Two-sided bounds on the three lowest triplet M = 0⁺ levels of charges −1, −1, +6 with masses 1, 1, ∞ in a plane

Particles 1, 2 and 3 have charges −1, −1, +6 and masses 1, 1, ∞, and move in a continuous plane, with 1/r potentials. The first two are identical, with spin ½. With ħ = 1,
H = p₁²/2 + p₂²/2 − 6/r₁ − 6/r₂ + 1/r₁₂,
where r₁ and r₂ are measured from particle 3.
The triplet M = 0⁺ sector has angular momentum 0, even parity under reflection and antisymmetry in the positions of 1 and 2. Its continuum starts at E∞ = −72, the 1s energy of the pair (1, 3). Enclose its lowest levels E₁ ≤ E₂ ≤ E₃, relative to the binding energies Bₖ = E∞ − Eₖ.

Bounds and the final ranges are rounded outwards (lower ends down, upper ends up). Gaps, shortfalls and percentages in the text come from the printed numbers, unless stated otherwise.

Dropping the repulsion. Removing the positive term 1/r₁₂ lowers every level and leaves the hydrogenic energies −18/(n₁ − ½)² − 18/(n₂ − ½)², of which those with both particles above 1s lie in the continuum. So E₁ ≥ −80.000 (1s2s), E₂ ≥ −74.880 (1s3s), E₃ ≥ −73.470 (1s4s) and E₄ ≥ −72.889 (1s5s). These products are antisymmetrized. The radial functions begin 1s ∝ exp(−12r), 2s ∝ (1 − 8r) exp(−4r), 3s ∝ (1 − 9.6r + 11.52r²) exp(−2.4r), 4s ∝ (1 − (72/7)r + 17.6r² − 6.72r³) exp(−(12/7)r) and 5s ∝ (1 − (32/3)r + (64/3)r² − 12.6r³ + 2.11r⁴) exp(−(4/3)r).

Bazley's projection. Part of the repulsion can be put back: summed over the lowest j of these states, Cauchy–Schwarz gives 1/r₁₂ ≥ Σ |m⟩(D⁻¹)ₘₙ⟨n| with Dₘₙ = ⟨m|r₁₂|n⟩. For 1s2s, 1s3s, 1s4s and 1s5s,
D ≈ [0.591, −0.185, −0.0793, −0.0482; −0.185, 1.59, −0.456, −0.190; −0.0793, −0.456, 3.08, −0.836; −0.0482, −0.190, −0.836, 5.08],
D⁻¹ ≈ [1.78, 0.239, 0.0924, 0.0410; 0.239, 0.698, 0.123, 0.0485; 0.0924, 0.123, 0.363, 0.0652; 0.0410, 0.0485, 0.0652, 0.210],
whose diagonal keeps 85%, 83%, 82% and 76% of their mean repulsions 2.10, 0.838, 0.445 and 0.275. Adding such a matrix, unrounded, to the j energies and diagonalizing gives the bounds below, for some of the j tried. States left out keep their energies, and are named in brackets where they set a bound.
j | up to | E₁ ≥ | E₂ ≥ | E₃ ≥ | E₄ ≥
1 | 1s2s | −78.309 | −74.880 (1s3s) | −73.470 (1s4s) | −72.889 (1s5s)
2 | 1s3s | −78.255 | −74.216 | −73.470 (1s4s) | −72.889 (1s5s)
3 | 1s4s | −78.241 | −74.191 | −73.115 | −72.889 (1s5s)
4 | 1s5s | −78.234 | −74.183 | −73.103 | −72.666
5 | 1s6s | −78.231 | −74.180 | −73.099 | −72.661
9 | 1s10s | −78.226 | −74.175 | −73.094 | −72.656

Temple and Lehmann. Take the bound on E₄ as ρ = −72.656. No level lies between E₃ and ρ, so (H − E₃)(H + 72.656) ≥ 0. Any ψ with ⟨H⟩ < −72.656 and variance σ² then gives E₃ ≥ ⟨H⟩ − σ²/(−72.656 − ⟨H⟩). Temple's bound uses the third Rayleigh–Ritz function, and Lehmann's the function that maximizes the right-hand side, among
ψ = P(Ω) exp(−12r₁ − 1.9r₂) + P(Ω − 2) exp(−14r₁ − 14r₂) − (1 ↔ 2),
where each P(n) is a polynomial of degree n in r₁, r₂, r₁₂ (absent for n < 0). In a plane 1/r isn't square-integrable, so ‖Hψ‖ is finite only if the poles cancel. P is therefore restricted so that each term has the logarithmic slopes −12 in r₁, −12 in r₂ and 1 in r₁₂ at every contact where it doesn't vanish. The last is only a convenience, skipped for equal exponents, since the exchange term puts a node at r₁₂ = 0. The first that qualifies is, to three digits,
(1 − 10.1r₂ + r₁₂ − 10.1r₂r₁₂) exp(−12r₁ − 1.9r₂) − (1 ↔ 2).
For φ = exp(−12r₁ − 1.9r₂), with θᵢ the angle at particle i,
Hφ/φ ≈ −73.805 − 5.05/r₂ + 1/r₁₂,
[H, r₁₂]φ/φ ≈ −1/r₁₂ + 12 cos θ₁ + 1.9 cos θ₂,
so a factor 1 + r₁₂ cancels φ's pole at r₁₂ = 0. In ψ the exchange term adds a node there, which changes that factor to 1 + (1/3)r₁₂. The table gives the Ritz upper bound, that function's variance, the two lower bounds, and the gap from Lehmann to Ritz.
Ω | terms | Ritz | σ² | Temple | Lehmann | gap/B₃ | seconds
3 | 9 | −72.81 | 4.15 | −100 | −74.3 | 1.4 | 0.2
4 | 21 | −73.03 | 0.291 | −73.81 | −73.28 | 0.24 | 0.2
5 | 42 | −73.052 | 0.0561 | −73.20 | −73.072 | 0.019 | 0.3
6 | 72 | −73.0541 | 0.00339 | −73.0627 | −73.0554 | 0.0012 | 0.5
7 | 113 | −73.054302 | 2.29e-4 | −73.05488 | −73.054376 | 7.0e-5 | 1
8 | 166 | −73.05430689 | 1.04e-5 | −73.054334 | −73.0543121 | 4.9e-6 | 2
9 | 233 | −73.05430706 | 5.13e-7 | −73.0543084 | −73.05430752 | 4.4e-7 | 4
Interval arithmetic certifies −73.05430752 ≤ E₃ ≤ −73.05430706, and the upper bound gives the scale B₃ ≈ 1.054.

Lehmann's bound on E₃ at Ω = 7, with other proved values of ρ, each rounded down, and its shortfall from the upper bound −73.05430706:
level that ρ bounds, and how | ρ | E₃ ≥ | shortfall/B₃
E₄, no repulsion | −72.889 | −73.054499 | 1.8e-4
E₄, as above | −72.656 | −73.054376 | 6.5e-5
Lehmann's method can also skip a level. Bazley gives E₅ ≥ −72.437, and if (H − E)(H + 72.437) is negative on a two-dimensional space, then two levels lie in between, so E₃ > E. At Ω = 7 that gives E₃ ≥ −73.054354, and cuts the shortfall from 6.5e-5 to 4.5e-5 B₃.
Taking E∞ for ρ, as if no level lay between, would return −72.61, which exceeds the upper bound and is false.

Level 2. The lower bound on E₃, rounded down, now serves as ρ = −73.06, with
ψ = P(Ω) exp(−12r₁ − 2.6r₂) + P(Ω − 2) exp(−14r₁ − 14r₂) − (1 ↔ 2). Its first term has Hφ/φ ≈ −75.38 − 4.7/r₂ + 1/r₁₂.
Ω | terms | Ritz | σ² | Temple | Lehmann | gap/B₂ | seconds
2 | 2 | −67.7 | 927 | – | – | – | 0.07
3 | 9 | −74.07 | 0.407 | −74.48 | −74.41 | 0.16 | 0.1
4 | 21 | −74.093 | 0.0644 | −74.156 | −74.121 | 0.013 | 0.2
5 | 42 | −74.093995 | 0.00218 | −74.0962 | −74.0952 | 5.8e-4 | 0.4
6 | 72 | −74.094020 | 1.91e-4 | −74.09421 | −74.094116 | 4.6e-5 | 0.7
7 | 113 | −74.09402123 | 6.59e-6 | −74.0940277 | −74.0940251 | 1.8e-6 | 1
8 | 166 | −74.094021249 | 1.61e-6 | −74.0940229 | −74.09402214 | 4.3e-7 | 2
9 | 233 | −74.094021250 | 3.07e-7 | −74.09402155 | −74.09402144 | 9.1e-8 | 3
Up to Ω = 2 the Ritz value exceeds −73.06, so no lower bound is given. So −74.09402144 ≤ E₂ ≤ −74.094021250, and the upper bound gives the scale B₂ ≈ 2.094.

Where the slack in E₂ is. By quadrature, each range of the larger distance holds these shares of the Ritz function's probability and variance:
max(r₁, r₂) | probability at Ω = 7 | σ² at Ω = 3 | σ² at Ω = 7
below 0.02 | < 0.1% | < 0.1% | < 0.1%
0.02 to 0.2 | 0.3% | 15.3% | 35.0%
0.2 to 2 | 63.0% | 80.1% | 55.7%
2 to 5 | 36.7% | 4.6% | 8.5%
above 5 | < 0.1% | < 0.1% | 0.8%

Level 1. The lower bound on E₂, rounded down, now serves as ρ = −74.1, with
ψ = P(Ω) exp(−12r₁ − 5.6r₂) + P(Ω − 2) exp(−14r₁ − 14r₂) − (1 ↔ 2). Its first term has Hφ/φ ≈ −87.68 − 3.2/r₂ + 1/r₁₂.
Ω | terms | Ritz | σ² | Temple | Lehmann | gap/B₁ | seconds
2 | 2 | −77.0 | 34.7 | −89 | −83.2 | 1.0 | 0.04
3 | 9 | −77.98 | 2.39 | −78.60 | −78.10 | 0.020 | 0.06
4 | 21 | −78.0020 | 0.151 | −78.041 | −78.0050 | 5.0e-4 | 0.1
5 | 42 | −78.00319 | 0.0114 | −78.0062 | −78.00334 | 2.5e-5 | 0.3
6 | 72 | −78.003259 | 5.43e-4 | −78.00340 | −78.003273 | 2.3e-6 | 0.4
7 | 113 | −78.00326234 | 2.46e-5 | −78.0032687 | −78.00326332 | 1.6e-7 | 1
At Ω = 3, by the unrounded values, Lehmann gives up about 0.081 in ⟨H⟩ to cut σ² from 2.39 to 0.757. So −78.00326332 ≤ E₁ ≤ −78.00326234, and the upper bound gives the scale B₁ ≈ 6.003.

Uncertified moments of three trial functions for E₁:
function | Ritz, Ω = 3 | Lehmann, Ω = 3 | Ritz, Ω = 7
⟨r₁⟩ = ⟨r₂⟩ | 0.3573 | 0.3308 | 0.3666
⟨r₁₂⟩ | 0.6390 | 0.5867 | 0.6569
⟨1/r₁₂⟩ | 1.924 | 2.075 | 1.895

Bazley's slack. At j = 9, with an eigenvector of about 0.998 1s2s − 0.061 1s3s − 0.019 1s4s − 0.0090 1s5s + …, the bound E₁ ≥ −78.226 falls short of the best upper bound by 0.037 B₁. By the unrounded bounds, adding the single state 2p3p recovers 0.21% of the shortfall. Adding 2s3s recovers under 0.001%.

What follows. Far out, the outer particle feels −5/r, so B = 12.5/ν² defines an effective quantum number ν. The last 3 columns show how far each lower bound falls short of the best upper one, divided by that level's scale.
k | Bₖ | ν | no repulsion | Bazley | Lehmann
1 | 6.00326234 to 6.00326332 | 1.442 to 1.443 | 0.33 | 0.037 | 1.6e-7
2 | 2.094021250 to 2.094021440 | 2.443 to 2.444 | 0.38 | 0.039 | 9.1e-8
3 | 1.05430706 to 1.05430752 | 3.443 to 3.444 | 0.39 | 0.038 | 4.4e-7